Moment bounds for a triangle of two-orbital ions with five electrons

The cluster has six orbitals and five electrons, with model parameters in eV:
- ions A, B and C: orbitals a and b at ε = 0, with b raised by 0.5; U = 2.5, J = 0.5
Each atom has Σ εᵢnᵢ + U Σ nᵢ↑nᵢ↓, plus Kanamori's (U − 5J/2)nᵢnⱼ − 2J Sᵢ·Sⱼ + J(c†ᵢ↑c†ᵢ↓cⱼ↓cⱼ↑ + h.c.) for each pair of its orbitals. The hopping −t Σσ (c†ᵢσ cⱼσ + h.c.) has t = 0.4 for A(a)–B(a), B(a)–C(a) and A(a)–C(a); t = 0.1 for A(b)–B(b), B(b)–C(b) and A(b)–C(b).

E(S) is this finite model's lowest energy with total spin S, measured from 3 eV, the rounded minimum without hopping. Do high-degree operators on single atoms or bilinears between atoms give the better lower bound?

Bounds are rounded outwards (lower ones down, upper ones up, after a tiny safety margin that can shift even round values). Gaps and percentages come from the printed numbers, and those marked ≤ are rounded up.

Writing n(s) for n electrons with spin s, the interacting atoms have these lowest energies at and near their fillings:
- A, B and C: 0(0) at 0; 1(1/2) at 0; 2(0) at 2.293; 2(1) at 1.5; 3(1/2) at 5.5

Without hopping, a lowest state has 1(1/2) on A, 2(1) on B and 2(1) on C, at 1.5 + 1.5. With it, numerical eigenvectors give E(1/2) ≤ −0.5227, E(3/2) ≤ −0.3897 and E(5/2) ≤ −0.0999. For certified lower bounds we minimize ⟨H⟩ over symmetric moments that make ⟨X†Y⟩ positive semidefinite for X and Y in one list for the whole cluster, in a state annihilated by Σnᵢ − 5, by the total Sᶻ − S and S⁺, and by operators that lead to an impossible sector. The list always has 1, c, c† and the bilinears within each atom.

One route adds the bilinears between atoms, which gives the D, Q and G conditions. The other makes each interacting atom's density matrix positive, and adds the spin-½ parts of its cubic operators c†cc and quintic ones c†c†ccc, with adjoints, in which just one orbital, a hopping one, appears an odd number of times. For example, with A's orbitals numbered in order, the commutator of c₁↑ with that atom's energy is 2.5n₁↓c₁↑ + n₂↑c₁↑ + 1.5n₂↓c₁↑ − 0.5S⁻₂c₁↓ + 0.5c†₁↓c₂↓c₂↑. Spin dressing adds Sᶻc↑ + S⁻c↓, with an ion's spin and another atom's hopping electron.

constraints | moments for each S | seconds | E(1/2) ≥ | E(3/2) ≥ | E(5/2) ≥ | gap/|E(1/2)|
atomic density matrices | 51, 51, 51 | 0.2 | −1.601 | −1.301 | −0.1001 | 206%
those + cubic | 107, 107, 107 | 0.2 | −0.775 | −0.583 | −0.1001 | 48%
those + cubic + quintic | 227, 227, 227 | 0.7 | −0.732 | −0.563 | −0.1001 | 40%
DQG | 108, 108, 108 | 0.3 | −0.820 | −0.584 | −0.1001 | 57%
DQG + atomic density matrices | 113, 113, 113 | 0.4 | −0.757 | −0.522 | −0.1001 | 45%
both routes | 273, 273, 273 | 1.2 | −0.627 | −0.4506 | −0.1001 | 20%
both + spin dressing | 343, 343, 343 | 1.9 | −0.5982 | −0.4390 | −0.1001 | 14%

For the doublet, which hopping takes down to −0.523 eV, DQG leaves 1.4 times the gap that the atomic route does. The trial states put the quartet 133 meV above the doublet, and the table proves at least 83.7 meV. These are some uncertified optimal moments for S = 1/2, each rounded on its own, where a hop is Σσ (c†c + h.c.).

mean of | first row | with cubic | DQG | last row | trial state, symmetrized
electrons in A(a) | 1.000 | 1.010 | 0.831 | 0.970 | 0.998
electrons in A(b) | 0.667 | 0.657 | 0.835 | 0.697 | 0.668
spin squared on A | 1.583 | 1.417 | 1.505 | 1.457 | 1.464
hop A(a)–B(a) | 1.000 | 0.771 | 0.750 | 0.622 | 0.547
hop A(b)–B(b) | 1.333 | 0.725 | 0.454 | 0.693 | 0.656
spin product of A and B | −0.667 | −0.583 | −0.628 | −0.604 | −0.607

Scaling every hopping changes the comparison as follows, leaving out S = 5/2 (within 1 meV throughout).

S | factor | E(S) ≤ | with cubic | gap | DQG | gap
1/2 | 0.25 | −0.0615 | −0.0946 | 54% | −0.240 | 290%
1/2 | 0.5 | −0.1715 | −0.273 | 59% | −0.383 | 123%
1/2 | 2 | −1.8647 | −2.091 | 12% | −2.083 | 12%
1/2 | 4 | −5.1586 | −5.414 | 5.0% | −5.287 | 2.5%
3/2 | 0.25 | −0.0502 | −0.0754 | 50% | −0.208 | 314%
3/2 | 0.5 | −0.1282 | −0.2075 | 62% | −0.287 | 124%
3/2 | 2 | −1.7162 | −1.7791 | 3.7% | −1.7270 | 0.63%
3/2 | 4 | −4.74620 | −4.7748 | 0.60% | −4.74621 | ≤0.01%